Lowest level of a polyomino of 15 squares with free, attractive and repulsive walls

· · A · · · ·
· · B · C · ·
D E F G H I J
· · K L M · ·
· · N O · · ·

In the union of these 15 unit squares, a particle has the energy ∫|∇ψ|² + ∮αψ², so that ∂ψ/∂n + αψ = 0 on the boundary. Here α = 5 along the left of KN, the left of AB and the top of G; α = −1 along the top of A, the right of C and the top of C; and α = 0 (free, or Neumann) on every other wall. Bound the lowest eigenvalue λ, in the continuum, and decide its sign. Which shared edges matter most to the lower bound?

Bounds are rounded outwards (lower ones down, upper ones up). Gaps and losses come from the printed numbers.

A constant ψ gives λ ≤ (5×5 − 1×3)/15 = 22/15. Along a straight run of squares, the energy per unit probability is at least the lowest level of an interval with the same length and end coefficients.

direction | runs | length | α at the ends | level ≥
along x | A, B | 1 | 0, 5 | 1.726
along x | C | 1 | −1, 0 | −1.440
along x | DEFGHIJ | 7 | 0, 0 | 0
along x | KLM | 3 | 0, 5 | 0.241
along x | NO | 2 | 0, 5 | 0.510
along y | ABFKN | 5 | −1, 0 | −1.001
along y | CHM | 3 | −1, 0 | −1.010
along y | D, E, I, J | 1 | 0, 0 | 0
along y | GLO | 3 | 0, 5 | 0.241

No square's two runs are cheaper than C's, so slicing gives λ ≥ −2.45.

From above, try a piecewise bilinear ψ with these corner values:

 ·  ·  0  0  ·  ·  ·  ·
 ·  ·  0  0  6 11  ·  ·
 0  0  0  0  1  2  0  0
 0  0  0  0  0  0  0  0
 ·  ·  0  0  0  0  ·  ·
 ·  ·  0  0  0  ·  ·  ·

Summed over A to O, ∫|∇ψ|² = (0 + 0 + 364 + 0 + 0 + 0 + 4 + 16 + 16 + 0 + 0 + 0 + 0 + 0 + 0)/6 = 200/3 and ∫ψ² = (0 + 0 + 1078 + 0 + 0 + 0 + 4 + 28 + 16 + 0 + 0 + 0 + 0 + 0 + 0)/36 = 563/18. The integral of ψ² is 370/3 where α = −1 and 1/3 where α = 5. So λ ≤ −990/563 ≤ −1.758.

Hersch's method gives each shared edge its own number p, and adds p∫ψ² over that edge to the energy on one side and −p∫ψ² on the other, which changes nothing in total. Each square then separates into intervals with these Robin coefficients at their ends (α at walls), and λ is at least the lowest square's level. The table gives each interval's two coefficients and its ground state, with rounded constants and coordinates measured within the square, and adds up the exact levels, each rounded down.

square | x ends: ground state | y ends: ground state | level ≥
A | (5, 0): cos(1.31(1−x)) | (−1.7, −1): cosh(1.94(1−y) − 0.57) | 1.726 − 3.752 = −2.026
B | (5, 0): cos(1.31(1−x)) | (−1.9, 1.7): cosh(1.90(1−y) + 1.4) | 1.726 − 3.629 = −1.903
C | (0, −1): cosh(1.20x) | (2.2, −1): sinh(0.851y + 0.41) | −1.440 − 0.724 = −2.164
D | (0, −1.3): cosh(1.45x) | (0, 0): 1 | −2.106
E | (1.3, −1.4): cosh(1.41x + 1.6) | (0, 0): 1 | −1.979
F | (1.4, −1.7): cosh(1.71x + 1.2) | (−0.1, 1.9): sin(0.990(1−y) + 0.48) | −2.928 + 0.979 = −1.949
G | (1.7, −2.4): cosh(2.41x + 0.88) | (1.7, 5): sin(1.93(1−y) + 0.37) | −5.793 + 3.710 = −2.083
H | (2.4, 1.4): cos(1.66x − 0.96) | (1.3, −2.2): cosh(2.21y + 0.67) | 2.768 − 4.901 = −2.133
I | (−1.4, 1.3): cosh(1.41(1−x) + 1.6) | (0, 0): 1 | −1.979
J | (−1.3, 0): cosh(1.45(1−x)) | (0, 0): 1 | −2.106
K | (5, −1.8): sinh(1.75x + 0.37) | (1.5, 0.1): cos(1.05y − 0.96) | −3.057 + 1.109 = −1.948
L | (1.8, −0.1): sin(0.973x + 0.50) | (1.5, −1.7): cosh(1.71y + 1.4) | 0.946 − 2.915 = −1.969
M | (0.1, 0): cos(0.311(1−x)) | (0, −1.3): cosh(1.45y) | 0.096 − 2.106 = −2.010
N | (5, −0.6): sin(0.745x + 0.15) | (0, −1.5): cosh(1.62y) | 0.554 − 2.631 = −2.077
O | (0.6, 0): cos(0.705(1−x)) | (0, −1.5): cosh(1.62y) | 0.497 − 2.631 = −2.134

Hence λ ≥ −2.164, set by C. Subdividing tightens this. Each row below uses the optimal p on its grid for the lower bound, and Rayleigh–Ritz with piecewise biquadratic functions for the upper one. The best trial state's kinetic energy is 2.22. Graded parts grow as 1:3:5:… from both ends.

parts per side | numbers p | functions | lower | upper | gap/kinetic energy | time
1 | 17 | 87 | −2.160 | −2.059 | 4.5% | 10 ms
2 equal | 94 | 293 | −2.142 | −2.082 | 2.7% | 20 ms
4 graded | 428 | 1065 | −2.112 | −2.096 | 0.72% | 60 ms
8 graded | 1816 | 4049 | −2.1027 | −2.0985 | 0.19% | 0.2 s
16 graded | 7472 | 15777 | −2.1000 | −2.0989 | 0.050% | 0.9 s

The attraction pulls λ below zero, which the bilinear trial state is the first to prove.

The undivided squares give −2.160 with optimal p. Here one edge at a time is held at p = 0, a plain Neumann cut, and the others are re-optimized.

edge | size of its best p | λ ≥ | loss
C–H | 2.22 | −2.879 | 0.719
G–H | 2.42 | −2.239 | 0.079
H–I | 1.46 | −2.225 | 0.065
G–L | 1.75 | −2.166 | 0.006
H–M | 1.37 | −2.165 | 0.005
I–J | 1.32 | −2.164 | 0.004
K–L | 1.87 | −2.161 | 0.001
F–G or A–B | 1.75 | −2.160 | <0.001
L–O | 1.52 | −2.160 | <0.001
B–F | 1.97 | −2.160 | <0.001
K–N | 1.50 | −2.160 | <0.001
L–M | 0.13 | −2.160 | <0.001
E–F | 1.46 | −2.160 | <0.001
N–O | 0.63 | −2.160 | <0.001

No other edge costs more than the last row. The largest p, 2.42 at G–H, isn't the most needed: its two squares hold 3.4% of the best trial state, and those of C–H hold 99%.